Binary alloy on the bcc lattice, with V₁, V₂ and W

The infinite bcc lattice consists of the integer points (x, y, z) with all three coordinates even or all odd, with metric R² = x² + y² + z². Each site has an occupation n = 0 or 1, and H = Σ V nᵢnⱼ + Σ W nᵢnⱼnₖ, counting each pair once, with couplings labelled by symmetry class. A solute atom has n = 1, and a host atom n = 0. W acts on every image of the right triangle (0,0,0), (2,0,0), (0,2,0) (12 per site).

class | R² | example | pairs per site
1 | 3 | (0,0,0) to (1,1,1) | 4
2 | 4 | (0,0,0) to (2,0,0) | 3

Bound the least energy per site E₀ at each concentration θ from 0 to 1, for (V₁, V₂, W) = (−10, 7, 2), (5, 5, 2), (6, 5, 1) and (4, 1, 1).

With spatial averages θ = ⟨n⟩, P = ⟨nᵢnⱼ⟩ and T = ⟨nᵢnⱼnₖ⟩, the energy per site is E = 4V₁P₁ + 3V₂P₂ + 12WT. An inequality that holds in every state of a small cluster can be averaged over all the cluster's symmetry images. That makes it a linear constraint on these moments in any configuration, periodic or not. Below, a, b, c, … are the values on a cluster's sites, in order, and brackets give the classes of their pairs. Coexisting domains of two structures attain the chord between their points (θ, E). Kanamori's method proves a chord to be E₀ by writing E minus the chord as a sum of nonnegative terms.

For (−10, 7, 2), E = −40P₁ + 21P₂ + 24T. A search of periodic cells suggests these structures, with moments (θ, P₁, P₂, T):
I: the pure host; (0, 0, 0, 0); E = 0
II: solute atoms only where x + y + z ≡ 0, 1 mod 4 (4-site cell, B32 order); (1/2, 1/4, 0, 0); E = −10
III: host atoms only at (0,0,0), with periods (1,1,1), (−1,3,−1), (−1,−1,3) (4-site cell, space group R-3m); (3/4, 9/16, 1/2, 1/4); E = −6
IV: the pure solute; (1, 1, 1, 1); E = 5

On the octahedron a (1,1,−1), b (0,0,0), c (2,0,0), d (0,2,0), e (2,2,0), f (1,1,1), add these lines, whose means follow the arrows:
  2(a + f) → 4θ
  −(ab + ac + ad + ae + bf + cf + df + ef) → −8P₁
  af → P₂
  bcd + bce + bde + cde → 4T
Over 2⁶ states the least sum is 0, so L₁ = 4θ − 8P₁ + P₂ + 4T ≥ 0.
Chord I–II is exact, as E + 20θ = 5L₁ + 16P₂ + 4T ≥ 0.
On (0,0,0), (2,0,0) [in class 2], L₂ = ⟨(1−a)(1−b)⟩ = 1 − 2θ + P₂ ≥ 0.
On the square a (0,0,0), b (2,0,0), c (0,2,0), d (2,2,0), add:
  −(a + b + c + d) → −4θ
  abc + abd + acd + bcd → 4T
Over 2⁴ states the least sum is −2, so L₃ = 1 − 2θ + 2T ≥ 0.
Chord II–III is exact, as E − (16θ − 18) = 5L₁ + 16L₂ + 2L₃ ≥ 0.
On (0,0,0), (2,0,0), (0,2,0) [ab, ac in class 2; abc in T], L₄ = ⟨a(1−b)(1−c)⟩ = θ − 2P₂ + T ≥ 0.
On a (0,0,0), b (2,0,0), c (0,2,0), d (2,2,0), e (1,1,1), add:
  6e − (a + b + c + d) → 2θ
  −2(ae + be + ce + de) → −8P₁
  abc + abd + acd + bcd → 4T
Over 2⁵ states the least sum is −2, so L₅ = 1 + θ − 4P₁ + 2T ≥ 0.
Chord III–IV is exact, as E − (44θ − 39) = 29L₂ + 4L₄ + 10L₅ ≥ 0.

The formation energies E − 5θ are −25/2 (II) and −39/4 (III). A linear program at fixed θ also bounds E₀, starting from the range that the one-site moment leaves each term alone (Fréchet's inequalities). The table gives its bound at the θ of II and III as larger clusters are admitted, and the worst gap there, relative to the 33/4 by which II beats a random arrangement with the same θ, which has E = −7/4.

θ | 1/2 | 3/4 | gap
each term alone (Fréchet) | −20 | −27/2 | 121%
plus L on ≤ 3 sites | −20 | −27/2 | 121%
plus L on ≤ 4 sites | −20 | −27/2 | 121%
plus L on ≤ 5 sites | −15 | −6 | 61%
plus L on ≤ 6 sites | −10 | −6 | 0

For (5, 5, 2), E = 20P₁ + 15P₂ + 24T. The candidates are:
I: θ = 0, E = 0
V: solute atoms only where x + y + z ≡ 0 mod 4 (4-site cell, D0₃ order); (1/4, 0, 0, 0); E = 0
II: θ = 1/2, E = 5
VI: host atoms only where x + y + z ≡ 0 mod 3 (3-site cell, space group P-3m1); (2/3, 5/12, 1/3, 1/6); E = 52/3
III: θ = 3/4, E = 99/4
VII: host atoms only at (0,0,0), with periods (2,2,2), (2,−2,2), (−2,2,2) (8-site cell, space group Im-3m); (7/8, 3/4, 3/4, 5/8); E = 165/4
IV: θ = 1, E = 59

Chord I–V is exact, as E = 20P₁ + 15P₂ + 24T ≥ 0.
On the tetrahedron a (0,0,0), b (2,0,0), c (1,−1,1), d (1,1,1) [ac, ad, bc, bd in class 1; ab, cd in 2], the integer N = a+b+c+d has ⟨N⟩ = 4θ and ⟨N²⟩ = 4θ + 8P₁ + 4P₂, so (N−1)(N−2) ≥ 0 gives L₆ = 1 − 4θ + 4P₁ + 2P₂ ≥ 0.
Chord V–II is exact, as E − (20θ − 5) = 5L₆ + 5P₂ + 24T ≥ 0.
On the sites of L₆, N = a+b+c+d has ⟨N⟩ = 4θ and ⟨N²⟩ = 4θ + 8P₁ + 4P₂, so (N−2)(N−3) ≥ 0 gives L₇ = 3 − 8θ + 4P₁ + 2P₂ ≥ 0.
Chord II–VI is exact, as E − (74θ − 32) = 5L₂ + 12L₃ + 5L₇ ≥ 0.
On the sites of L₅, add:
  −3(a + b + c + d) − 6e → −18θ
  2(ae + be + ce + de) → 8P₁
  abc + abd + acd + bcd → 4T
Over 2⁵ states the least sum is −8, so L₈ = 4 − 9θ + 4P₁ + 2T ≥ 0.
Chord VI–III is exact, as E − (89θ − 42) = 15L₂ + 7L₃ + 5L₈ ≥ 0.
On a (1,1,−1), b (0,0,0), c (2,0,0), d (0,2,0), e (2,2,0), f (1,−1,1), g (−1,1,1), k (1,1,1), l (3,1,1), m (1,3,1), o (0,0,2), p (2,0,2), r (0,2,2), s (2,2,2), t (1,1,3), add:
  −8(a + f + g + l + m + t) − 9(b + c + d + e + o + p + r + s) → −120θ
  2(ab + ac + ad + ae + bf + bg + bk + cf + ck + cl + dg + dk + dm + ek + el + em + fo + fp + go + gr + ko + kp + kr + ks + lp + ls + mr + ms + ot + pt + rt + st) → 64P₁
  −2(bc + bd + bo + ce + cp + de + dr + es + op + or + ps + rs) − 6(ak + fk + gk + kl + km + kt) → −60P₂
  2(afk + agk + akl + akm + fgk + fkl + fkt + gkm + gkt + klm + klt + kmt) + bcd + bce + bco + bcp + bde + bdo + bdr + bop + bor + cde + cep + ces + cop + cps + der + des + dor + drs + eps + ers + opr + ops + ors + prs → 48T
Over 2¹⁵ states the least sum is −72, so L₉ = 18 − 30θ + 16P₁ − 15P₂ + 12T ≥ 0.
Chord III–VII is exact, as E − (132θ − 297/4) = (207/4)L₂ + 9L₄ + (5/4)L₉ ≥ 0.
On (0,0,0), (1,1,1) [in class 1], L₁₀ = ⟨(1−a)(1−b)⟩ = 1 − 2θ + P₁ ≥ 0.
Chord VII–IV is exact, as E − (142θ − 83) = 63L₂ + 24L₄ + 20L₁₀ ≥ 0.
The formation energies E − 59θ are −59/4 (V), −49/2 (II), −22 (VI), −39/2 (III) and −83/8 (VII).

For (6, 5, 1), E = 24P₁ + 15P₂ + 12T. The candidates are:
I: θ = 0, E = 0
V: θ = 1/4, E = 0
II: θ = 1/2, E = 6
VI: θ = 2/3, E = 17
III: θ = 3/4, E = 24
VIII: host atoms only where x − 4y + z ≡ 0 mod 12 (6-site cell, space group C2/m); (5/6, 2/3, 2/3, 19/36); E = 97/3
VII: θ = 7/8, E = 147/4
IV: θ = 1, E = 51

Chord I–V is exact, as E = 24P₁ + 15P₂ + 12T ≥ 0.
Chord V–II is exact, as E − (24θ − 6) = 6L₆ + 3P₂ + 12T ≥ 0.
Chord II–VI is exact, as E − (66θ − 27) = 3L₂ + 6L₃ + 6L₇ ≥ 0.
Chord VI–III is exact, as E − (84θ − 39) = 15L₂ + 6L₈ ≥ 0.
On a (0,0,0), b (2,0,0), c (0,2,0), d (2,2,0), e (1,−1,1), f (−1,1,1), g (1,1,1), k (3,1,1), l (1,3,1), m (0,0,2), o (2,0,2), p (0,2,2), r (2,2,2), add:
  −8(a + b + c + d + e + f + k + l + m + o + p + r) − 12g → −108θ
  2(ae + af + ag + be + bg + bk + cf + cg + cl + dg + dk + dl + em + eo + fm + fp + gm + go + gp + gr + ko + kr + lp + lr) → 48P₁
  −2(am + bo + cp + dr + eg + fg + gk + gl) → −16P₂
  2(efg + egk + fgl + gkl) + abm + abo + acm + acp + amo + amp + bdo + bdr + bmo + bor + cdp + cdr + cmp + cpr + dor + dpr → 24T
Over 2¹³ states the least sum is −56, so L₁₁ = 14 − 27θ + 12P₁ − 4P₂ + 6T ≥ 0.
Chord III–VIII is exact, as E − (100θ − 51) = 23L₂ + 2L₁₁ ≥ 0.
Chord VIII–VII is exact, as E − (106θ − 56) = 30L₂ + L₉ + 8L₁₀ ≥ 0.
Chord VII–IV is exact, as E − (114θ − 63) = 39L₂ + 12L₄ + 24L₁₀ ≥ 0.
The formation energies E − 51θ are −51/4 (V), −39/2 (II), −17 (VI), −57/4 (III), −61/6 (VIII) and −63/8 (VII).

For (4, 1, 1), E = 16P₁ + 3P₂ + 12T. The candidates are:
I: θ = 0, E = 0
V: θ = 1/4, E = 0
IX: solute atoms only at (0,0,0), (2,2,0), (1,−1,1), (−1,1,1), (4,0,2), (2,2,2), (0,4,2), (1,1,3), (2,0,4), (0,2,4), with periods (3,3,3), (3,−3,3), (−3,3,3) (27-site cell, space group I-43m); (10/27, 1/9, 1/27, 0); E = 17/9
II: θ = 1/2, E = 4
VI: θ = 2/3, E = 29/3
III: θ = 3/4, E = 27/2
VII: θ = 7/8, E = 87/4
IV: θ = 1, E = 31

Chord I–V is exact, as E = 16P₁ + 3P₂ + 12T ≥ 0.
On the sites of L₁, add:
  −(b + c + d + e) − 2(a + f) → −8θ
  ab + ac + ad + ae + bf + cf + df + ef → 8P₁
  2af → 2P₂
  bcd + bce + bde + cde → 4T
Over 2⁶ states the least sum is −2, so L₁₂ = 1 − 4θ + 4P₁ + P₂ + 2T ≥ 0.
On a (1,−1,−1), b (−1,1,−1), c (1,1,−1), d (0,0,0), e (2,0,0), f (0,2,0), g (2,2,0), k (−1,−1,1), l (1,−1,1), m (−1,1,1), o (1,1,1), p (0,0,2), r (2,0,2), s (0,2,2), add:
  −(a + b + g + k + r + s) − 3(c + e + f + l + m + p) − 6(d + o) → −36θ
  3do + 2(cd + ce + cf + dl + dm + el + eo + fm + fo + lp + mp + op) + ad + ae + bd + bf + cg + dk + go + kp + lr + ms + or + os → 39P₁
  co + de + df + dp + lo + mo → 6P₂
  acl + aco + alo + bcm + bco + bmo + clo + cmo + def + deg + dep + der + dfg + dfp + dfs + dpr + dps + efg + egr + epr + fgs + fps + klm + klo + kmo + lmo + prs → 27T
Over 2¹⁴ states the least sum is −9, so L₁₃ = 3 − 12θ + 13P₁ + 2P₂ + 9T ≥ 0.
On the sites of L₉, add:
  −2(a + f + g + l + m + t) − 3(b + c + d + e + o + p + r + s) − 8k → −44θ
  2(bk + ck + dk + ek + ko + kp + kr + ks) + ab + ac + ad + ae + bf + bg + cf + cl + dg + dm + el + em + fo + fp + go + gr + lp + ls + mr + ms + ot + pt + rt + st → 40P₁
  2(afk + agk + akl + akm + fgk + fkl + fkt + gkm + gkt + klm + klt + kmt) + bcd + bce + bco + bcp + bde + bdo + bdr + bop + bor + cde + cep + ces + cop + cps + der + des + dor + drs + eps + ers + opr + ops + ors + prs → 48T
Over 2¹⁵ states the least sum is −12, so L₁₄ = 3 − 11θ + 10P₁ + 12T ≥ 0.
Chord V–IX is not proved: E − ((204/13)θ − 773/195) = (401/195)L₁₂ + (92/195)L₁₃ + (32/195)L₁₄ + (326/195)T ≥ 0 falls 8/195 short, at moments (1/3, 1/15, 1/15, 0) for which no structure was found.
Chord IX–II is not proved: E − ((114/7)θ − 437/105) = (299/105)L₁₂ + (8/105)L₁₃ + (38/105)L₁₄ + (134/105)T ≥ 0 falls 2/105 short.
On the sites of L₁, add:
  −2(b + c + d + e) − 3(a + f) → −14θ
  ab + ac + ad + ae + bf + cf + df + ef → 8P₁
  af → P₂
  bcd + bce + bde + cde → 4T
Over 2⁶ states the least sum is −5, so L₁₅ = 5 − 14θ + 8P₁ + P₂ + 4T ≥ 0.
Chord II–VI is exact, as E − (34θ − 13) = (8/3)L₃ + (2/3)L₇ + (5/3)L₁₅ ≥ 0.
Chord VI–III is exact, as E − (46θ − 21) = 3L₂ + 2L₃ + 4L₈ ≥ 0.
Chord III–VII is exact, as E − (66θ − 36) = 18L₂ + L₉ ≥ 0.
Chord VII–IV is exact, as E − (74θ − 43) = 27L₂ + 12L₄ + 16L₁₀ ≥ 0.
The formation energies E − 31θ are −31/4 (V), −259/27 (IX), −23/2 (II), −11 (VI), −39/4 (III) and −43/8 (VII). At θ = 2/3 the linear program's bound, with Fréchet's inequalities always kept, drops from 29/3 to 19/2 without L₃. No other single L matters there.

The searches whose results were kept took 4 s.